The order of the low levels of HeH₄⁴⁺ (centred tetrahedron, R = 2 bohr)

Two electrons move in the continuum around fixed nuclei: H(1), H(2), H(3) and H(4) form a regular tetrahedron, at a distance R from He at its centre, where R = 2. In atomic units Ĥ = h₁ + h₂ + 1/r₁₂, with h = −∇²/2 − 2/r_He − 1/r_H(1) − 1/r_H(2) − 1/r_H(3) − 1/r_H(4). Energies omit the nuclear repulsion, 4·2/2 + 6·1/3.266 ≈ 5.837. The point group is Td, with He at (0, 0, 0) and H(1) at (1.15, 1.15, 1.15) and the others placed by symmetry. Levels are numbered 1¹A₁, 2¹A₁, … in each sector. How much of their order can be proved?

Bounds are rounded outwards (lower ones down, upper ones up). Gaps come from the printed numbers.

The states of h below −0.89 are counted by the eigenvalues above 1 of its Birman–Schwinger kernel. Expanding that in 1925 Sturmians, with a bound on the rest, shows that eigenvalue number 27 is at most 0.968, so there are only 26: 4×a₁ + 5×t₂ + 2×e + t₁. Gaussian orbitals |i⟩ approximate those, and 2×t₂ + 2×a₁ + e more allow for correlation. Bounds on their residuals prove h ≥ Σ eᵢ|i⟩⟨i| − 0.89(1 − P), where P projects on all 36. These are the main ones used below, with their radius about the centre of charge, their mean inverse distance from each kind of centre (which shows where they sit) and their e:

orbital | √⟨r²⟩ | ⟨1/r_He⟩ | ⟨1/r_H(1)⟩ | e
1a₁ | 0.864 | 2.00 | 0.50 | −4.004
1t₂ | 1.93 | 0.64 | 0.54 | −2.414
2a₁ | 2.17 | 0.79 | 0.52 | −2.261
2t₂ | 2.37 | 0.52 | 0.46 | −1.703
1e | 2.6 | 0.45 | 0.39 | −1.526
3t₂ | 3.4 | 0.44 | 0.34 | −1.321
3a₁ | 3.5 | 0.35 | 0.36 | −1.246

Without repulsion a configuration has its bare energy, the sum of its e. A state with an electron outside P is only known to lie above −4.004 − 0.89 = −4.894, a ceiling on every bound from these orbitals. Bazley's projection restores part of the repulsion: by Cauchy–Schwarz, 1/r₁₂ is at least the operator that is (Q r₁₂ Q)⁻¹ on a set Q of configurations and 0 elsewhere, so that replacement lowers every level. Here Q holds all 1296 products, and the true Ĥ in the same space gives upper bounds (43 s). Each gap is relative to the level's distance below the one-electron ion at −4.002.

level | leading configuration (uncertified) | its bare energy | lower | upper | gap
1¹A₁ | (1a₁)² 93% | −4.004 − 4.004 = −8.008 | −6.975 | −6.894 | 2.8%
1³T₂ | 1a₁ 1t₂ 98% | −4.004 − 2.414 = −6.418 | −5.897 | −5.885 | 0.64%
1¹T₂ | 1a₁ 1t₂ 94% | −4.004 − 2.414 = −6.418 | −5.834 | −5.812 | 1.2%
1³A₁ | 1a₁ 2a₁ 98% | −4.004 − 2.261 = −6.265 | −5.781 | −5.769 | 0.68%
2¹A₁ | 1a₁ 2a₁ 87% | −4.004 − 2.261 = −6.265 | −5.651 | −5.592 | 3.7%
2³T₂ | 1a₁ 2t₂ 95% | −4.004 − 1.703 = −5.707 | −5.259 | −5.244 | 1.2%
2¹T₂ | 1a₁ 2t₂ 90% | −4.004 − 1.703 = −5.707 | −5.244 | −5.223 | 1.7%
1³E | 1a₁ 1e 96% | −4.004 − 1.526 = −5.530 | −5.127 | −5.115 | 1.1%
1¹E | 1a₁ 1e 95% | −4.004 − 1.526 = −5.530 | −5.124 | −5.112 | 1.1%
3³T₂ | 1a₁ 3t₂ 94% | −4.004 − 1.321 = −5.325 | −4.978 | −4.945 | 3.5%
3¹T₂ | 1a₁ 3t₂ 84% | −4.004 − 1.321 = −5.325 | −4.953 | −4.897 | 6.3%
2³A₁ | 1a₁ 3a₁ 91% | −4.004 − 1.246 = −5.250 | −4.944 | −4.921 | 2.5%
3¹A₁ | 1a₁ 3a₁ 97% | −4.004 − 1.246 = −5.250 | −4.933 | −4.902 | 3.4%

The same calculation puts every other level at −4.894 or above, so exactly 3·1 + 1·2 + 5·3 + 1·6 + 3·9 = 53 states lie lower, counting each level's spin and spatial degeneracy. The proved order is 1¹A₁ < 1³T₂ < 1¹T₂ < 1³A₁ < 2¹A₁ < {2³T₂, 2¹T₂} < {1³E, 1¹E} < {3³T₂, 3¹T₂, 2³A₁, 3¹A₁}, with chains of overlapping enclosures in braces. Within braces, 3³T₂ lies below 2³A₁ and 3¹A₁.

Separate Temple–Lehmann bounds with correlated Gaussians narrow 1¹A₁ to [−6.903588, −6.903472], 1³T₂ to [−5.886825, −5.886697], 1¹T₂ to [−5.815816, −5.815610] and 2¹A₁ to [−5.6057, −5.6024].

Where one configuration makes up at least half of both a triplet and a singlet of the same symmetry, the best of these enclosures test Hund's rule. The means are those of the pure configuration in each spin:

configuration | levels | ⟨r₁₂⟩ | ⟨1/r₁₂⟩ | singlet − triplet | lower level
1a₁ 1t₂ | 1³T₂, 1¹T₂ | 2.07, 1.87 | 0.557, 0.671 | [0.070881, 0.071215] | triplet
1a₁ 2a₁ | 1³A₁, 2¹A₁ | 2.22, 2.13 | 0.511, 0.700 | [0.1633, 0.1786] | triplet
1a₁ 2t₂ | 2³T₂, 2¹T₂ | 2.39, 2.35 | 0.485, 0.526 | [0.000, 0.036] | undecided
1a₁ 1e | 1³E, 1¹E | 2.62, 2.61 | 0.437, 0.451 | [−0.009, 0.015] | undecided
1a₁ 3t₂ | 3³T₂, 3¹T₂ | 3.25, 3.20 | 0.388, 0.445 | [−0.008, 0.081] | undecided
1a₁ 3a₁ | 2³A₁, 3¹A₁ | 3.42, 3.42 | 0.337, 0.346 | [−0.012, 0.042] | undecided